Envelope bounds from Coulomb and oscillator tangents

(a) A particle in two dimensions has H = −∇² + V with V = r + √r − 2/√r (ħ²/2m = 1). E(n, ℓ) is the level with n radial nodes and angular momentum ℓ. Enclose E(0, 0), E(0, 4) and E(1, 0).
(b) As in (a), with V = 4r + √r − 2/√r.
(c) As in (a), with V = 8r + √r − 2/√r.

Bounds are rounded outwards (lower ones down, upper ones up). Percentage gaps come from the rounded numbers as printed.

(a) Here V′ = 1 + 1/(2√r) + 1/r^(3/2), and
  (r²V′)′ = 1/(2√r) + 2r + 3√r/4 ≥ 0
  (V′/r)′ = −5/(2r^(7/2)) − 1/r² − 3/(4r^(5/2)) ≤ 0
So V is convex in −1/r and concave in r². It lies above each tangent A − Z/r, with levels A − Z²/(2n + 2ℓ + 1)², and below each tangent B + ω²r², with levels B + ω(4n + 2ℓ + 2).

E(0, 0). The best Coulomb contact solves r³V′ = 1/2, near r = 0.469. At r = 4/9, Z = r²V′ = 82/81 and A = V + rV′ = 7/18, so E ≥ 7/18 − (82/81)² = −8345/13122 > −0.64. For the oscillator r³V′ = 2 near 0.907. At r = 1, ω² = V′/(2r) = 5/4 and B = V − rV′/2 = −5/4, so E ≤ −5/4 + 2√(5/4) = √5 − 5/4 < 0.99.

E(0, 4). The best Coulomb contact solves r³V′ = 81/2, near r = 3.01. At r = 49/16, Z = r²V′ = 3535/256 and A = V + rV′ = 229/28, so E ≥ 229/28 − (3535/2304)² > 5.82. For the oscillator r³V′ = 50 near 3.26. At r = 49/16, ω² = V′/(2r) = 4040/16807 and B = V − rV′/2 = 317/224, so E ≤ 317/224 + 10√(4040/16807) < 6.32.

E(1, 0). The best Coulomb contact solves r³V′ = 9/2, near r = 1.28. At r = 36/25, Z = r²V′ = 2586/625 and A = V + rV′ = 577/150, so E ≥ 577/150 − (862/625)² > 1.94. For the oscillator r³V′ = 18 near 2.22. At r = 9/4, ω² = V′/(2r) = 88/243 and B = V − rV′/2 = 7/12, so E ≤ 7/12 + 6√(88/243) = 7/12 + 4√66/9 < 4.20.

The bounds, and their gap as a share of the state's kinetic energy, are
level | lower | upper | numerical (uncertified) | kinetic energy (uncertified) | gap
E(0, 0) | −0.64 | 0.99 | 0.238 | 1.28 | 127%
E(0, 4) | 5.82 | 6.32 | 6.145 | 2.33 | 21%
E(1, 0) | 1.94 | 4.20 | 3.480 | 1.78 | 127%

(b) Here V′ = 4 + 1/(2√r) + 1/r^(3/2), and
  (r²V′)′ = 1/(2√r) + 8r + 3√r/4 ≥ 0
  (V′/r)′ = −5/(2r^(7/2)) − 4/r² − 3/(4r^(5/2)) ≤ 0
So V is convex in −1/r and concave in r².

E(0, 0). The best Coulomb contact solves r³V′ = 1/2, near r = 0.381. At r = 9/25, Z = r²V′ = 1533/1250 and A = V + rV′ = 317/150, so E ≥ 317/150 − (1533/1250)² > 0.60. For the oscillator r³V′ = 2 near 0.679. At r = 16/25, ω² = V′/(2r) = 10525/2048 and B = V − rV′/2 = −249/200, so E ≤ −249/200 + 2√(10525/2048) < 3.29.

E(0, 4). The best Coulomb contact solves r³V′ = 81/2, near r = 2.05. At r = 289/144, Z = r²V′ = 196469/10368 and A = V + rV′ = 21389/1224, so E ≥ 21389/1224 − (196469/93312)² > 13.04. For the oscillator r³V′ = 50 near 2.21. At r = 9/4, ω² = V′/(2r) = 250/243 and B = V − rV′/2 = 95/24, so E ≤ 95/24 + 10√(250/243) = 95/24 + 50√30/27 < 14.11.

E(1, 0). The best Coulomb contact solves r³V′ = 9/2, near r = 0.928. At r = 1, Z = r²V′ = 11/2 and A = V + rV′ = 17/2, so E ≥ 17/2 − (11/6)² = 185/36 > 5.13. For the oscillator r³V′ = 18 near 1.54. At r = 16/9, ω² = V′/(2r) = 2763/2048 and B = V − rV′/2 = 193/72, so E ≤ 193/72 + 6√(2763/2048) < 9.65.

The bounds, and their gap as a share of the state's kinetic energy, are
level | lower | upper | numerical (uncertified) | kinetic energy (uncertified) | gap
E(0, 0) | 0.60 | 3.29 | 2.272 | 2.15 | 125%
E(0, 4) | 13.04 | 14.11 | 13.786 | 5.05 | 21%
E(1, 0) | 5.13 | 9.65 | 8.420 | 3.63 | 125%

(c) Here V′ = 8 + 1/(2√r) + 1/r^(3/2), and
  (r²V′)′ = 1/(2√r) + 16r + 3√r/4 ≥ 0
  (V′/r)′ = −5/(2r^(7/2)) − 8/r² − 3/(4r^(5/2)) ≤ 0
So V is convex in −1/r and concave in r².

E(0, 0). The best Coulomb contact solves r³V′ = 1/2, near r = 0.328. At r = 9/25, Z = r²V′ = 2181/1250 and A = V + rV′ = 749/150, so E ≥ 749/150 − (2181/1250)² > 1.94. For the oscillator r³V′ = 2 near 0.566. At r = 9/16, ω² = V′/(2r) = 2384/243 and B = V − rV′/2 = −25/48, so E ≤ −25/48 + 2√(2384/243) = 8√447/27 − 25/48 < 5.75.

E(0, 4). The best Coulomb contact solves r³V′ = 81/2, near r = 1.66. At r = 169/100, Z = r²V′ = 252473/10000 and A = V + rV′ = 36687/1300, so E ≥ 36687/1300 − (252473/90000)² > 20.35. For the oscillator r³V′ = 50 near 1.78. At r = 16/9, ω² = V′/(2r) = 5067/2048 and B = V − rV′/2 = 449/72, so E ≤ 449/72 + 10√(5067/2048) < 21.97.

E(1, 0). The best Coulomb contact solves r³V′ = 9/2, near r = 0.765. At r = 25/36, Z = r²V′ = 6455/1296 and A = V + rV′ = 2009/180, so E ≥ 2009/180 − (6455/3888)² > 8.40. For the oscillator r³V′ = 18 near 1.25. At r = 36/25, ω² = V′/(2r) = 48575/15552 and B = V − rV′/2 = 1373/300, so E ≤ 1373/300 + 6√(48575/15552) < 15.19.

The bounds, and their gap as a share of the state's kinetic energy, are
level | lower | upper | numerical (uncertified) | kinetic energy (uncertified) | gap
E(0, 0) | 1.94 | 5.75 | 4.471 | 3.03 | 126%
E(0, 4) | 20.35 | 21.97 | 21.506 | 7.72 | 21%
E(1, 0) | 8.40 | 15.19 | 13.501 | 5.45 | 125%